Intermediate Hamiltonians for a harmonic trap with a Gaussian dimple

In the continuum in three dimensions, H = −½∇² + V(r) (ħ = 1, unit mass), with V(r) = r²/2 − 20e^(−0.5r²). Bound the lowest level E with ℓ = 0 and with ℓ = 1, by splitting off a solvable harmonic Hamiltonian H₀ and projecting the rest on N functions. Errors, in brackets, are relative to the kinetic energy.

Bounds are rounded outwards (lower ones down, upper ones up). Errors come from the printed numbers.

Write H = H₀ + W with W > 0. By Cauchy–Schwarz, W ≥ Σ|i⟩(B⁻¹)ᵢⱼ⟨j| for any N functions, where Bᵢⱼ = ⟨i|1/W|j⟩. Bazley takes H₀'s lowest eigenstates, so the levels are bounded below by those of an N×N matrix, but capped at the first level of H₀ that is left out. Ritz's upper bound uses ⟨i|W|j⟩ in place of B⁻¹. Integrals and eigenvalues are enclosed in interval arithmetic, and errors are measured from the middle of a validated node count's interval. The tables give that matrix's lowest eigenvalue, the cap, and the resulting bounds.

For ℓ = 0, −13.5795 < E < −13.5794, with a kinetic energy near 2.98, and the next level is between −6.300 and −6.299, with a kinetic energy near 5.62. The base potential 0.5r² − 20.25 leaves W = 20.25 − 20e^(−0.5r²). H₀'s levels begin −75/4, −67/4 and −59/4, and its first two reduced radial functions are r e^(−r²/2) and (1 − 2r²/3)r e^(−r²/2). In the first, ⟨1/W⟩ ≈ 0.1786633, whose inverse 5.59712 replaces ⟨W⟩ = 81/4 − 40√6/9 ≈ 9.36338. For N = 2, with normalized functions, B ≈ [[0.1786633, 0.1049877], [0.1049877, 0.1647221]] and B⁻¹ ≈ [[8.94870, −5.70357], [−5.70357, 9.70607]].
N | matrix's lowest | cap | lower | Ritz | lower, next level
1 | −13.153 | −67/4 | −16.75 (106%) | −9.38 (141%) | −16.8 (187%)
2 | −14.290 | −59/4 | −14.75 (39%) | −11.69 (63%) | −14.75 (150%)
3 | −14.373 | −51/4 | −14.38 (27%) | −12.66 (31%) | −12.75 (115%)
4 | −14.203 | −43/4 | −14.21 (21%) | −13.12 (15%) | −10.75 (79%)
6 | −13.839 | −6.75 | −13.84 (8.7%) | −13.46 (4.0%) | −6.95 (12%)
The cap sets the lower bound on E at N = 1 and 2.

Lowering the base to 0.5r² − 23 makes W more nearly constant, but lowers the caps. In its lowest state, ⟨1/W⟩ ≈ 0.1007747, whose inverse 9.92313 replaces ⟨W⟩ = 23 − 40√6/9 ≈ 12.1134. For N = 2, with normalized functions, B ≈ [[0.1007747, 0.03732602], [0.03732602, 0.08493461]] and B⁻¹ ≈ [[11.8524, −5.20875], [−5.20875, 14.0628]].
N | matrix's lowest | cap | lower | Ritz | lower, next level
1 | −11.577 | −19.5 | −19.50 (199%) | −9.38 (141%) | −19.5 (235%)
2 | −13.160 | −17.5 | −17.50 (132%) | −11.69 (63%) | −17.5 (199%)
3 | −13.5989 | −15.5 | −15.50 (64%) | −12.66 (31%) | −15.50 (164%)
4 | −13.701 | −13.5 | −13.71 (4.4%) | −13.12 (15%) | −13.50 (128%)
6 | −13.6635 | −9.5 | −13.664 (2.8%) | −13.46 (4.0%) | −9.50 (57%)
The cap sets the lower bound on E at N = 1, 2 and 3.
The lowered base gives the better lower bound on E at N = 4 and 6.

For ℓ = 1, −9.6205 < E < −9.6204, with a kinetic energy near 4.63, and the next level is between −3.156 and −3.155, with a kinetic energy near 6.41. With the base 0.5r² − 20.25, H₀'s levels begin −71/4, −63/4 and −55/4, and its first two reduced radial functions are r²e^(−r²/2) and (1 − 2r²/5)r²e^(−r²/2). In the first, ⟨1/W⟩ ≈ 0.0929412, whose inverse 10.7595 replaces ⟨W⟩ = 81/4 − 80√6/27 ≈ 12.9923. For N = 2, with normalized functions, B ≈ [[0.0929412, 0.0359249], [0.0359249, 0.0943818]] and B⁻¹ ≈ [[12.6156, −4.80192], [−4.80192, 12.4230]].
N | matrix's lowest | cap | lower | Ritz | lower, next level
1 | −6.991 | −63/4 | −15.75 (132%) | −4.75 (105%) | −15.8 (197%)
2 | −9.117 | −55/4 | −13.75 (89%) | −7.06 (55%) | −13.8 (166%)
3 | −9.851 | −47/4 | −11.75 (46%) | −8.22 (30%) | −11.75 (134%)
4 | −10.049 | −9.75 | −10.05 (9.3%) | −8.85 (17%) | −9.75 (103%)
6 | −9.936 | −5.75 | −9.94 (6.9%) | −9.38 (5.2%) | −5.75 (40%)
The cap sets the lower bound on E at N = 1, 2 and 3.

Lowering the base to 0.5r² − 23 makes W more nearly constant, but lowers the caps. In its lowest state, ⟨1/W⟩ ≈ 0.0702981, whose inverse 14.2251 replaces ⟨W⟩ = 23 − 80√6/27 ≈ 15.7423. For N = 2, with normalized functions, B ≈ [[0.0702981, 0.0196557], [0.0196557, 0.0678043]] and B⁻¹ ≈ [[15.4798, −4.48743], [−4.48743, 16.0492]].
N | matrix's lowest | cap | lower | Ritz | lower, next level
1 | −6.275 | −18.5 | −18.50 (192%) | −4.75 (105%) | −18.5 (239%)
2 | −8.403 | −16.5 | −16.50 (149%) | −7.06 (55%) | −16.5 (208%)
3 | −9.247 | −14.5 | −14.50 (105%) | −8.22 (30%) | −14.5 (177%)
4 | −9.5813 | −12.5 | −12.50 (62%) | −8.85 (17%) | −12.50 (146%)
6 | −9.7111 | −8.5 | −9.712 (2.0%) | −9.38 (5.2%) | −8.50 (83%)
The cap sets the lower bound on E at N = 1, 2, 3 and 4.
The lowered base gives the better lower bound on E at N = 6.